Carrying a lower bound's operators from one geometry to the next: 4 electrons in 4 orbitals of triplet formyl cyanide

Triplet formyl cyanide (C₂HNO, SMILES O=CC#N, with its heavy atoms numbered from the left). It lies in the xy plane. Bond lengths in Å: O–C2 1.25; C2–C3 1.38; C3–N 1.16. We keep 4 electrons in 4 localized ROHF/cc-pVDZ orbitals of the triplet, and freeze the other 24. Filled in the mean field: 1 = πz(C3–N). Half filled: 2 = p(O), 3 = pz(O) − pz(C2) + pz(N). Empty: 4 = πz*(C2–C3–N).

Let a_p and b_p remove an up and a down electron from orbital p, and E_pq = a_p†a_q + b_p†b_q. Then H = Σ h_pq E_pq + ½ Σ (pq|rs) (E_pq E_rs − δ_qr E_ps) is defined by these rounded integrals, with h_pq = h_qp and (pq|rs) = (qp|rs) = (rs|pq). Any others are set to zero. That can drop small repulsion integrals, apart from their mean field, which we add to h. With that and the rounding, this H is only a model of the active space. Energies are in millihartree.
h11 = −1489, h22 = −1445, h33 = −1270, h44 = −1033, h13 = 36, h14 = 50, h34 = −35
(11|11) = 507, (11|22) = 194, (11|33) = 301, (11|44) = 488, (22|22) = 763, (22|33) = 373, (22|44) = 234, (33|33) = 441, (33|44) = 344, (44|44) = 507
(13|13) = 52, (14|14) = 123, (23|23) = 7, (24|24) = 2, (34|34) = 72
(11|13) = 56, (11|14) = 3, (11|34) = 80, (22|13) = −42, (22|14) = −18, (22|34) = −75, (33|13) = −49, (33|14) = −12, (33|34) = −66, (44|13) = 28, (44|14) = −20, (44|34) = 56
(13|14) = 52, (13|34) = 48, (14|34) = 24, (23|24) = −2

E₀ is the lowest energy of this finite-basis H for N↑ = 3 up and N↓ = 1 down electrons. Write u_p = a_p†a_p and d_p = b_p†b_p for the occupations. ⟨H⟩ is linear in the moments, the expectation values of normal-ordered products, which make up the reduced density matrices (RDMs). As H is real, we can take the state to be real, so that a product and its adjoint have the same moment. Minimizing ⟨H⟩ over all values of the moments that meet a chosen set of necessary conditions is a semidefinite program, and gives a lower bound (the variational 2-RDM method, or bootstrap).

The N-representability conditions that we impose are:
- Sum rules: ⟨(N↑ − 3)X⟩ = ⟨(N↓ − 1)X⟩ = 0, where X is 1, a_p†a_q or b_p†b_q.
- Box bounds: a product of occupations has a moment between 0 and 1, and any other moment is within ±0.5.
- ⟨A†A⟩ ≥ 0 for each single operator A that is a product of one or two creators or annihilators.
- The square O†O has ⟨O†O⟩ ≥ 0 for every real combination O of the operators in a chosen basis, so that their moment matrix ⟨A†B⟩ is positive semidefinite. It has a block for each way of changing N↑ and N↓: a†a (with b†b and 1), a†b, b†a, aa, ba, bb, a†a†, a†b†, b†b†, a, b, a† and b†. Complete blocks give the P (pair), Q (hole pair) and G (particle–hole) conditions.

This H is small enough to diagonalize, so we do that first. To make a trial state, we take the main kets of the exact lowest state, and optimize and round their amplitudes. This trial state, which we don't normalize, gives an upper bound. In its kets, pq creates the singlet pair a_p†b_q† + a_q†b_p†, pp creates a_p†b_p†, and a lone p creates a_p†.
ψ = 200|11 2 3⟩ − 26|44 2 3⟩ − 22|34 1 2⟩ + 14|33 2 4⟩ − 13|33 1 2⟩ + 10|14 2 3⟩ − 5|44 1 2⟩
Its energy is U ≈ −3909.751, and its correlation energy, counted from its first ket, is 28. The orbitals hold 1.94, 1.00, 1.01 and 0.06 electrons, each rounded separately. By the gap we mean U minus the lower bound, and by a gain or loss a rise or fall of the lower bound. We also solve with complete blocks beforehand, and use that bound and E₀ to judge our progress and decide when to stop.

We start with the operators that come nearest to annihilating ψ, those whose ⟨A†A⟩ in ψ is under 0.2 times its average over all states with this number and spin:
Block a†a: all but the constant, u1, u2, u3, a4†a1, a4†a2, a4†a3, d1, b2†b1, b3†b1 and b4†b1
Block a†b: all but a1†b4 and a4†b1
Block b†a: b1†a1, b1†a2, b1†a3, b1†a4, b2†a4, b3†a4, b4†a4
Block aa: a4a1, a4a2, a4a3
Block ba: all but b1a1, b1a2 and b1a3
Block a†b†: all but a4†b2†, a4†b3† and a4†b4†
Block b†b†: b1†b2†, b1†b3†, b1†b4†
Block a: a4
Block b: all but b1
Block a†: all but a4†
Block b†: b1†
The bound is then −4178.0.

At each step we look for single operators or small groups that would rule out the current minimizer, and shortlist them, mainly by cheap estimates that use ψ. We try each candidate by solving again, and keep the one that raises the bound most per operator. Those that we show or work through are picked afterwards: the winner, and a sample that favours large gains and violations. Choices are made before rounding, and ties or very near ties are broken arbitrarily. Gains, losses and computed bounds follow from the rounded gaps, so a very small gain or loss shows as zero. Moments, matrix entries, weights and other diagnostics are each rounded from unrounded values, so they can disagree in the last digits, or show as zero when small. Numbers are computed in floating point unless they are called proved. Proved bounds are rounded outwards, and the windows between them come from the printed numbers, as do percentages. By the minimizer we mean the optimal moments, taken near their analytic centre if they aren't unique.

The dual solution is a certificate: it writes ⟨H⟩ as the bound plus nonnegative terms, such as weighted squares. A term's slack is its value in ψ, so the slacks add up to the gap and show where the bound, or ψ, falls short. In a tight certificate, an operator's square can therefore have a large weight only if the operator nearly annihilates ψ. A certificate's split into squares isn't unique, so squares that we quote in different places can come from different splits.

Step 1. The gap is 268.2. We try 40 candidates, and show 9.
(a) The minimizer has ⟨u1b1†b4⟩ = −0.5 (−0.06 in ψ; coefficient 6 in ⟨H⟩, counting every term with this moment) and ⟨a1†a4⟩ = 0.5 (0.06 in ψ; coefficient 100 in ⟨H⟩). For A = a1†b1†, B = a1†b4† and C = a4†b4†,
⟨A†A⟩ = 1 − ⟨u1⟩ − ⟨d1⟩ + ⟨u1d1⟩ = 0
⟨A†B⟩ = −⟨b1†b4⟩ + ⟨u1b1†b4⟩ = 0, ⟨B†B⟩ = 1 − ⟨u1⟩ − ⟨d4⟩ + ⟨u1d4⟩ = 0
⟨A†C⟩ = ⟨a1†b1†b4a4⟩ = −0.5, ⟨B†C⟩ = −⟨a1†a4⟩ + ⟨d4a1†a4⟩ = −0.5, ⟨C†C⟩ = 1 − ⟨u4⟩ − ⟨d4⟩ + ⟨u4d4⟩ = 1
So O = A + B + 0.7C has ⟨O†O⟩ = −0.91, against 0.26 in ψ.
Adding a4†b4† would constrain ⟨a1†b1†b4a4⟩, ⟨a3†b1†b4a4⟩, ⟨b1†b4⟩ and ⟨a1†a4⟩, whose box-bound terms have slack 92 + 23 + 5 + 4 = 124. It gains 172.8.
(b) The minimizer has ⟨u1b1†b4⟩ = −0.5 (−0.06 in ψ; coefficient 6 in ⟨H⟩), ⟨u1b1†b3⟩ = −0.5 (−0.06 in ψ; coefficient 112 in ⟨H⟩), ⟨u1d1⟩ = 1, ⟨u1d3⟩ = 0, ⟨u1d4⟩ = 0 and ⟨u1b3†b4⟩ = 0. For O = b3a1 + b4a1 + 0.7 b1a1,
⟨O†O⟩ = ⟨u1d3⟩ + ⟨u1d4⟩ + 0.49⟨u1d1⟩ + 2⟨u1b3†b4⟩ + 1.4⟨u1b1†b3⟩ + 1.4⟨u1b1†b4⟩ = 0.00 + 0.00 + 0.49 + 0.00 − 0.70 − 0.70 = −0.91, against 0.33 in ψ.
Adding b1a1 would constrain ⟨a1†b1†b4a4⟩, ⟨a1†b1†b3a4⟩, ⟨d1a1†a4⟩ and ⟨u1b1†b4⟩, whose box-bound terms have slack 92 + 45 + 5 + 4 = 146. It gains 199.0.
Gains from other candidates: a4†a1 → 152.4; b2†b1 → 22.7; b3†b1 → 110.8; a4†b1 → 161.4; a2a1 → 22.6; b1a3 → 88.4; b3† and b4† → 21.2.
We keep b1a1, which takes a pair from πz(C3–N). To see why b4a4 and b1a1 go together, note that b4a4|44 2 3⟩ = b1a1|11 2 3⟩. These kets have amplitudes −26 and 200 in ψ, so they cancel in b4a4 + 0.13 b1a1. Its square averages to 0.00060 in ψ, against 0.017 for b4a4 alone. The new certificate has b1a1 in the square of b4a4 + 0.42 b3a4 − 0.2 b1a4 + 0.2 b1a1 + …, with weight 607, and its cross terms with b1a1 supply all of the coefficient 246 of ⟨a1†b1†b4a4⟩ in ⟨H⟩.

In tables, O combines the new operators, and perhaps some already in the basis, so that its square has a negative average at the minimizer.

Steps 2 and 3, showing only what we keep:
step | gap | add | O | ⟨O†O⟩ | in ψ | gain
2 | 69.2 | b1a3 | b3a4 + b4a4 + 0.8 b1a3 | −0.93 | 0.46 | 65.9
3 | 3.29 | a4†b1 | a1†b3 + 0.5 a3†b3 − 0.2 a4†b1 | −0.019 | 0.0054 | 2.77

With 3 operators added, the gap is 0.523. We stop here, and accept this gap against the 0.100 that complete blocks would leave. We try removing each operator in turn, and drop 37 that add little. We keep these, with a gap of 0.540:
Block a†a: all but the constant, u1, a1†a2, u2, a3†a2, u3, a4†a1, a4†a2, a4†a3, d1, b2†b1, b2†b4, b3†b1 and b4†b1
Block a†b: all but a1†b4
Block ba: all but b2a1, b1a2, b2a2, b3a2, b4a2, b2a3 and b2a4
Block a†b†: a1†b1†, a1†b3†, a1†b4†, a3†b1†, a3†b4†, a4†b1†

The sum-of-squares certificate for the conditions that we chose, rounded to rational numbers and verified in exact arithmetic, proves E₀ ≥ −3910.292. These are some of its main squares:
weight | operator | slack
840 | b4a4 + 0.15 b1a1 − 0.12 b1a4 + 0.05 b3a3 + … | 0.01
263 | a1†b3 + 0.53 a3†b3 − 0.13 a4†b1 − 0.11 a4†b3 + … | 0.002
163 | b3a4 − 0.88 b3a3 + 0.66 b4a3 + 0.2 b4a1 + … | 0.02
147 | d2 + 0.5 d4 − 0.5 b4†b3 − 0.41 u4 + … | 0.31
Since b4a4 takes an electron from the nearly empty πz*(C2–C3–N), it nearly annihilates ψ, and its square averages to only 0.017 there.
Note that a1†b3|33 2 4⟩ = a4†b1|11 2 3⟩. These kets have amplitudes 14 and 200 in ψ, so they cancel in a1†b3 − 0.07 a4†b1. Its square averages to 0 in ψ, against 0.0047 for a1†b3 alone.
Since b3a4 takes an electron from the nearly empty πz*(C2–C3–N), it nearly annihilates ψ, and its square averages to only 0.016 there.

With the trial state, we have proved −3910.292 ≤ E₀ ≤ −3909.751, a window of 0.541, or 1.9% of ψ's correlation energy. Our earlier diagonalization gave E₀ ≈ −3909.852, so the lower bound is off by 0.440 and the upper by 0.101.

The next geometry: 4 electrons in 4 orbitals of triplet formyl cyanide with its C3–N bond stretched to 1.35 Å. The orbitals are now 1 = πz(C2–C3), 2 = p(O), 3 = pz(C2) − pz(N), 4 = πz*(C2–C3). We number each geometry's orbitals to match the last as well as we can, by their names, integrals and mean-field density, and carry each operator over by those numbers. H now has these integrals:
h11 = −1459, h22 = −1402, h33 = −1204, h44 = −1096, h13 = 12, h14 = 35, h34 = −75
(11|11) = 434, (11|22) = 259, (11|33) = 332, (11|44) = 433, (22|22) = 761, (22|33) = 200, (22|44) = 317, (33|33) = 526, (33|44) = 333, (44|44) = 465
(12|12) = 2, (13|13) = 73, (14|14) = 107, (23|23) = 2, (24|24) = 4, (34|34) = 72
(11|13) = 31, (11|14) = −43, (11|34) = 13, (22|13) = 53, (22|14) = 44, (22|34) = 73, (33|13) = −96, (33|14) = −3, (33|34) = −98, (44|13) = 42, (44|14) = −15, (44|34) = 32
(13|14) = 23, (13|34) = 65, (14|34) = 35, (23|24) = 2

As before, we first diagonalize H, solve with complete blocks, and make a trial state:
ψ = 100|11 2 3⟩ − 20|13 2 4⟩ − 14|44 2 3⟩ + 10|11 2 4⟩ − 9|14 2 3⟩ − 9|33 1 2⟩ − 4|44 1 2⟩ + 3|33 2 4⟩
Its energy is U ≈ −3821.083, and its correlation energy, counted from its first ket, is 36. The orbitals hold 1.90, 1.00, 1.00 and 0.10 electrons.

With the same 49 operators, the bound is −3829.37 and the gap is 8.29. This is what removing some of them would lose, for the last H and for this one:
operator | loss before | loss now
a2†a3 | 1.576 | 0.46
a3†a4 | 0.080 | 2.04
d3 | 0.060 | 5.67
b4†b2 | 0.017 | 0.00
a1†b2 | 0.079 | 1.06
a2†b4 | 0.610 | 2.31
a3†b3 | 1.140 | 9.20
a4†b3 | 0.114 | 1.03
b1a4 | 0.371 | 1.36
a4†b1† | 0.107 | 0.01

If a square averages to −v at the minimizer, forcing it up to zero should raise the bound by about kv²/2, where k is its stiffness. A new operator often gains more than that, since it allows other squares too. One extra solve gives the stiffness of every square: 1/k = gᵀ(∇²Φ)⁻¹g, where g is the gradient of that average with respect to the independent moments, and Φ = −μ Σ log det is the interior-point solver's barrier, summed over the blocks and scalar inequalities, at the central path's point with μ = gap/200. These estimates can be a poor guide, so we leave them out at steps where box bounds account for much of the gap.

Step 1. The gap is 8.29. We try 23 candidates, and show 10.
Slack in each block or other part of the certificate, leaving out any that rounds to zero: a†a 6.4, a†b 0.2, ba 1.5, a†b† 0.2.
Terms with most slack, taking at most one from each block: the square of a1†a3 + a1†a4 + 0.8 b1†b4 + 0.77 d2 + … with weight 58 has 5.2; the square of b4a4 + 0.23 b1a1 − 0.19 b1a4 + 0.1 b4a1 + … with weight 470 has 1.5.
(a) The minimizer has ⟨d4a1†a3⟩ = −0.017 (−0.005 in ψ; coefficient 84 in ⟨H⟩), ⟨a1†b1†b4a4⟩ = −0.164 (−0.13 in ψ; coefficient 214 in ⟨H⟩), ⟨u1d4⟩ = 0.022 (0.009 in ψ), ⟨d1⟩ = 0.85, ⟨d4⟩ = 0.047, ⟨u3d4⟩ = 0.044, ⟨u4d1⟩ = 0.03 and ⟨a3†b1†b4a4⟩ = −0.029. For O = a1†b4 − 0.7 a3†b4 − 0.2 a4†b1,
⟨O†O⟩ = [⟨d4⟩ − ⟨u1d4⟩] + 0.49[⟨d4⟩ − ⟨u3d4⟩] + 0.04[⟨d1⟩ − ⟨u4d1⟩] + 1.4⟨d4a1†a3⟩ + 0.4⟨a1†b1†b4a4⟩ − 0.28⟨a3†b1†b4a4⟩ = 0.025 + 0.001 + 0.033 − 0.024 − 0.066 + 0.008 = −0.023, against 0.0070 in ψ.
Adding a1†b4 would give the enlarged matrix the lowest eigenvalue −0.021, whose eigenvector's square has stiffness 2.4, which suggests a gain of less than 0.01. It gains 2.14.
(b) The minimizer has ⟨u1a3†a4⟩ = 0.16 (0.11 in ψ; coefficient −20 in ⟨H⟩) and ⟨u1u4⟩ = 0.11 (0.05 in ψ). For A = a1†a4, B = a1†a3 and C = b4†b1,
⟨A†A⟩ = ⟨u4⟩ − ⟨u1u4⟩ = 0.042
⟨A†B⟩ = ⟨a3†a4⟩ − ⟨u1a3†a4⟩ = −0.039, ⟨B†B⟩ = ⟨u3⟩ − ⟨u1u3⟩ = 0.042
⟨A†C⟩ = ⟨a1†b1†b4a4⟩ = −0.164, ⟨B†C⟩ = ⟨a1†b1†b4a3⟩ = 0.016, ⟨C†C⟩ = ⟨d1⟩ − ⟨d1d4⟩ = 0.85
So O = A + 0.7B + 0.2C has ⟨O†O⟩ = −0.019, against 0.034 in ψ.
Adding b4†b1 would give eigenvalue −0.023 and stiffness 25000, so we expect 6.6. It gains 4.49.
Gains from other candidates: the constant → 0.31; u2 → 0.87; u2 and u3 → 8.18; u2, u3 and b4†b1 → 8.25; a4†a3 → 4.13; a1†a3† and a3†a4† → 7.08; a4†b3† → 1.12; a4†b4† → 1.91.
We keep b4†b1, which moves an electron from πz(C2–C3) to πz*(C2–C3). Note that a1†a4|44 2 3⟩ = b4†b1|11 2 3⟩. These kets have amplitudes −14 and 100 in ψ, so they cancel in a1†a4 + 0.14 b4†b1. Its square averages to 0.012 in ψ, against 0.030 for a1†a4 alone. The new certificate has b4†b1 in the square of a1†a4 + 0.65 a1†a3 + 0.63 b1†b4 + 0.22 b4†b1 + …, with weight 130, and its cross terms with b4†b1 supply 57 of the coefficient 214 of ⟨a1†b1†b4a4⟩ in ⟨H⟩.

Step 2. The gap is 3.80. We try 23 candidates, and show 10.
Terms with most slack: the square of a1†a4 + 0.68 b1†b4 + 0.6 a1†a3 + 0.47 b4†b3 + … with weight 137 has 2.7.
(a) The minimizer has ⟨u3a1†a4⟩ = 0.16 (0.11 in ψ; coefficient −136 in ⟨H⟩) and ⟨u1a3†a4⟩ = 0.129 (0.111 in ψ; coefficient −20 in ⟨H⟩). For A = a1†a3, B = a1†a4, C = b1†b3 and D = a4†a3,
⟨A†A⟩ = ⟨u3⟩ − ⟨u1u3⟩ = 0.044
⟨A†B⟩ = ⟨a3†a4⟩ − ⟨u1a3†a4⟩ = −0.0231, ⟨B†B⟩ = ⟨u4⟩ − ⟨u1u4⟩ = 0.044
⟨A†C⟩ = ⟨a1†b3†b1a3⟩ = 0.0229, ⟨B†C⟩ = ⟨a1†b3†b1a4⟩ = −0.014, ⟨C†C⟩ = ⟨d3⟩ − ⟨d1d3⟩ = 0.046
⟨A†D⟩ = −⟨u3a1†a4⟩ = −0.163, ⟨B†D⟩ = 0, ⟨C†D⟩ = ⟨a3†b1†b3a4⟩ = −0.164, ⟨D†D⟩ = ⟨u3⟩ − ⟨u3u4⟩ = 0.88
So O = A + 0.7B + 0.7C + 0.3D has ⟨O†O⟩ = −0.013, against 0.024 in ψ.
Adding a4†a3 would give eigenvalue −0.019 and stiffness 10000, so we expect 1.8. It gains 3.03.
(b) The minimizer has ⟨u3a1†a4⟩ = 0.163 (0.11 in ψ; coefficient −136 in ⟨H⟩), ⟨u1u4⟩ = 0.075 (0.047 in ψ), ⟨u2⟩ = 0.971, ⟨u3⟩ = 0.954, ⟨u4⟩ = 0.119, ⟨u2u3⟩ = 0.925 and ⟨u2a1†a4⟩ = 0.105. For O = a1†a4 − 0.7 u3 + 0.5 u2,
⟨O†O⟩ = [⟨u4⟩ − ⟨u1u4⟩] + 0.49⟨u3⟩ + 0.25⟨u2⟩ − 1.4⟨u3a1†a4⟩ + ⟨u2a1†a4⟩ − 0.7⟨u2u3⟩ = 0.0440 + 0.4675 + 0.2428 − 0.2282 + 0.1050 − 0.6475 = −0.0164, against 0.034 in ψ.
Adding u2 and u3 would give eigenvalue −0.049 and stiffness 1800, so we expect 2.2. They gain 3.76, and separately they gain 0.17 and 2.23.
Gains from other candidates: u1 → 1.05; u3 → 2.23; b3†b1 → 0.65; a1†b4 → 0.66; a1†a2†, a2†a3† and a2†a4† → 3.74; a1†a3†, a1†a4† and a3†a4† → 3.74; a1†a4† and a3†a4† → 2.08; a4†b4† → 0.58.
We keep a4†a3, which moves an electron from pz(C2) − pz(N) to πz*(C2–C3). Note that b1†b3|13 2 4⟩ = a4†a3|11 2 3⟩. These kets have amplitudes −20 and 100 in ψ, so they cancel in b1†b3 + 0.2 a4†a3. Its square averages to 0.0088 in ψ, against 0.045 for b1†b3 alone. The new certificate has a4†a3 in the square of a1†a4 + 0.98 a1†a3 + 0.75 d2 + 0.73 b1†b3 + 0.27 a4†a3 + …, with weight 103, and its cross terms with a4†a3 supply −54 of the coefficient −136 of ⟨u3a1†a4⟩ in ⟨H⟩.

Step 3. The gap is 0.771. We try 22 candidates, and show 9.
Slack by part: a†a 0.53, a†b 0.04, ba 0.11, a†b† 0.09.
add | lowest eigenvector of the enlarged matrix | eigenvalue −v | eigenvector's square in ψ | k | kv²/2 | gain
1 | 0.7 a1†a4 + 0.5 a1†a3 + 0.3 d2 − 0.04 + … | −0.00043 | 0.00090 | 260000 | 0.024 | 0.065
a1†a2 | 0.7 b4†b2 − 0.6 b1†b2 − 0.4 b3†b2 − 0.1 a1†a2 | −0.00031 | 0.00028 | 1.8 | <0.001 | 0.000
a4†a1 | 0.6 b1†b4 + 0.4 d2 + 0.4 a1†a4 + 0.1 a4†a1 + … | −0.0058 | 0.0022 | 23000 | 0.39 | 0.723
b3†b1 | 0.5 a1†a4 + 0.4 b1†b3 + 0.4 a1†a3 + 0.1 b3†b1 + … | −0.0021 | 0.0027 | 55000 | 0.12 | 0.303
a1†b4 | 0.7 a1†b4 + 0.5 a3†b3 + 0.3 a4†b3 − 0.3 a3†b1 + … | −0.0080 | <0.00001 | 5.3 | <0.001 | 0.659
b2b1, b4b2 | 0.7 b2b1 − 0.7 b4b2 | −0.0063 | 0 | 23000 | 0.46 | 0.507
a1†a2†, a2†a3† | 0.7 a1†a2† − 0.7 a2†a3† | −0.0065 | 0 | 24000 | 0.51 | 0.430
a1†a4†, a3†a4† | 0.7 a1†a4† − 0.7 a3†a4† | −0.0065 | 0 | 24000 | 0.51 | 0.430
a4†b3† | 0.7 a1†b4† − 0.5 a1†b1† + 0.5 a3†b1† + 0.06 a4†b3† + … | −0.00042 | 0.00058 | 410000 | 0.036 | 0.054
We keep a4†a1, which moves an electron from πz(C2–C3) to πz*(C2–C3). Note that b1†b4|44 2 3⟩ = a4†a1|11 2 3⟩. These kets have amplitudes −14 and 100 in ψ, so they cancel in b1†b4 + 0.14 a4†a1. Its square averages to 0.0091 in ψ, against 0.027 for b1†b4 alone.

With 3 operators added, the gap is 0.048. We stop here, and accept this gap against the 0.044 that complete blocks would leave. We try removing each operator in turn, and drop b1†b2, b3†b2, b4†b2, b1a4, a3†b1†, a3†b4† and a4†b1†, which add little. The gap is then 0.050.

The sum-of-squares certificate for the conditions that we chose, rounded to rational numbers and verified in exact arithmetic, proves E₀ ≥ −3821.133. These are some of its main squares:
weight | operator | slack
456 | b4a4 + 0.4 b3a3 − 0.28 b4a3 + 0.12 b1a1 + … | 0.003
197 | a1†a4 + 0.71 d2 + 0.52 a1†a3 + 0.47 b1†b4 + … | 0.015
185 | a3†b3 + 0.48 a4†b3 + 0.43 a1†b3 − 0.15 a4†b1 + … | 0.010
87 | b4a1 + 0.85 b3a4 − 0.53 b3a3 + 0.53 b4a3 + … | 0.004

With the trial state, we have proved −3821.133 ≤ E₀ ≤ −3821.083, a window of 0.050, or 0.14% of ψ's correlation energy. Our earlier diagonalization gave E₀ ≈ −3821.128, so the lower bound is off by 0.005 and the upper by 0.045.

The next geometry: one C–C π bond and two unpaired electrons of triplet formyl cyanide with its C3–N bond stretched to 2.20 Å. The orbitals are now 1 = πz(C2–C3), 2 = p(O), 3 = pz(N), 4 = πz*(C2–C3). H now has these integrals:
h11 = −1367, h22 = −1355, h33 = −985, h44 = −1085, h13 = 3, h14 = −9, h34 = 24
(11|11) = 464, (11|22) = 279, (11|33) = 189, (11|44) = 455, (22|22) = 746, (22|33) = 125, (22|44) = 342, (33|33) = 695, (33|44) = 183, (44|44) = 489
(12|12) = 2, (13|13) = 2, (14|14) = 129, (24|24) = 4, (34|34) = 3
(11|13) = −14, (11|14) = −15, (11|34) = −9, (22|13) = −10, (22|14) = 61, (22|34) = −13, (33|13) = 21, (33|14) = −37, (33|34) = 31, (44|13) = −15, (44|14) = 25, (44|34) = −12
(13|14) = −6, (13|34) = 2, (14|34) = −8

As before, we first diagonalize H, solve with complete blocks, and make a trial state:
ψ = 50|11 2 3⟩ − 9|44 2 3⟩ + |14 2 3⟩
Its energy is U ≈ −3576.263, and its correlation energy, counted from its first ket, is 23. The orbitals hold 1.94, 1.00, 1.00 and 0.06 electrons.

With the same 45 operators, the bound is −3576.651 and the gap is 0.388. This is what removing some of them would lose, for the last H and for this one:
operator | loss before | loss now
a2†a3 | 0.105 | 0.029
b3†b4 | 0.005 | 0.000
b4†b1 | 3.19 | 0.022
a1†b2 | 2.275 | 2.008
a3†b1 | 13.94 | 0.074
a3†b2 | 4.80 | 0.000
a4†b1 | 0.525 | 0.274

We add nothing here, and accept this gap against the 0.388 that complete blocks would leave. We try removing each operator in turn, and drop 9 that add little. We keep these, with a gap of 0.403:
Block a†a: a1†a4, a2†a1, a2†a3, a2†a4, a3†a1, a3†a4, a4†a1, a4†a3, u4, b1†b3, b1†b4, d3, b3†b4, b4†b1, d4
Block a†b: all but a1†b4 and a2†b3
Block ba: b1a1, b3a1, b4a1, b1a3, b3a3, b4a3, b4a4

The sum-of-squares certificate for the conditions that we chose, rounded to rational numbers and verified in exact arithmetic, proves E₀ ≥ −3576.667. These are some of its main squares:
weight | operator | slack
543 | b4a4 + 0.18 b1a1 + 0.03 b4a1 + … | 0.101
287 | a1†b1 − 0.7 a4†b4 + 0.03 a4†b3 + 0.03 a4†b1 + … | 0.004
139 | b1†b4 − 0.78 d3 − 0.51 a1†a4 + 0.29 u4 + … | 0.045
9.1 | b1†b3 − 0.95 u4 + 0.92 d4 + 0.35 d3 + … | 0.005

With the trial state, we have proved −3576.667 ≤ E₀ ≤ −3576.263, a window of 0.404, or 1.8% of ψ's correlation energy. Our earlier diagonalization gave E₀ ≈ −3576.651, so the lower bound is off by 0.016 and the upper by 0.388.

The next geometry: one C–C π bond and two unpaired electrons of triplet formyl cyanide with its C3–N bond stretched to 2.65 Å. H now has these integrals:
h11 = −1328, h22 = −1334, h33 = −942, h44 = −1050, h13 = 3, h14 = −20, h34 = 10
(11|11) = 463, (11|22) = 280, (11|33) = 162, (11|44) = 455, (22|22) = 743, (22|33) = 112, (22|44) = 341, (33|33) = 702, (33|44) = 157, (44|44) = 489
(12|12) = 2, (14|14) = 130, (24|24) = 4
(11|13) = −7, (11|14) = −12, (11|34) = −3, (22|13) = −5, (22|14) = 61, (22|34) = −6, (33|13) = 10, (33|14) = −29, (33|34) = 14, (44|13) = −8, (44|14) = 24, (44|34) = −5
(13|14) = −2, (14|34) = −4

As before, we first diagonalize H, solve with complete blocks, and make a trial state:
ψ = 200|11 2 3⟩ − 37|44 2 3⟩ + 3|14 2 3⟩ + |44 1 2⟩
Its energy is U ≈ −3498.827, and its correlation energy, counted from its first ket, is 24. The orbitals hold 1.93, 1.00, 1.00 and 0.07 electrons.

With the same 36 operators, the bound is −3498.869 and the gap is 0.042. This is what removing some of them would lose, for the last H and for this one:
operator | loss before | loss now
a2†a3 | 0.624 | 0.166
b1†b4 | 21.50 | 12.83
b4†b1 | 0.035 | 0.013
a1†b1 | 3.20 | 2.328
a1†b3 | 0.488 | 0.095
b1a3 | 0.211 | 0.046

We add nothing here, and accept this gap against the 0.037 that complete blocks would leave. We try removing each operator in turn, but drop none.

The sum-of-squares certificate for the conditions that we chose, rounded to rational numbers and verified in exact arithmetic, proves E₀ ≥ −3498.869. These are some of its main squares:
weight | operator | slack
568 | b4a4 + 0.18 b1a1 − 0.06 b3a3 + … | 0.003
263 | a1†b1 − 0.78 a4†b4 + 0.03 a4†b3 + … | 0.001
145 | d3 − 0.73 b1†b4 + 0.63 a1†a4 − 0.31 u4 + … | 0.002
12 | a3†a4 − 0.74 a1†a4 + 0.53 u4 − 0.53 d4 + … | 0.001

With the trial state, we have proved −3498.869 ≤ E₀ ≤ −3498.826, a window of 0.043, or 0.18% of ψ's correlation energy. Our earlier diagonalization gave E₀ ≈ −3498.864, so the lower bound is off by 0.005 and the upper by 0.038.

Here is a summary, with the gap that each H has if we give it the final basis, or complete blocks:
C3–N in Å | gap at first | added | dropped | kept | gap then | with the final basis | with complete blocks
1.16 | 268.2 | 3 | 37 | 49 | 0.540 | 29.15 | 0.100
1.35 | 8.29 | 3 | 7 | 45 | 0.050 | 30.9 | 0.044
2.2 | 0.388 | 0 | 9 | 36 | 0.403 | 0.403 | 0.388
2.65 | 0.042 | 0 | 0 | 36 | 0.042 | 0.042 | 0.037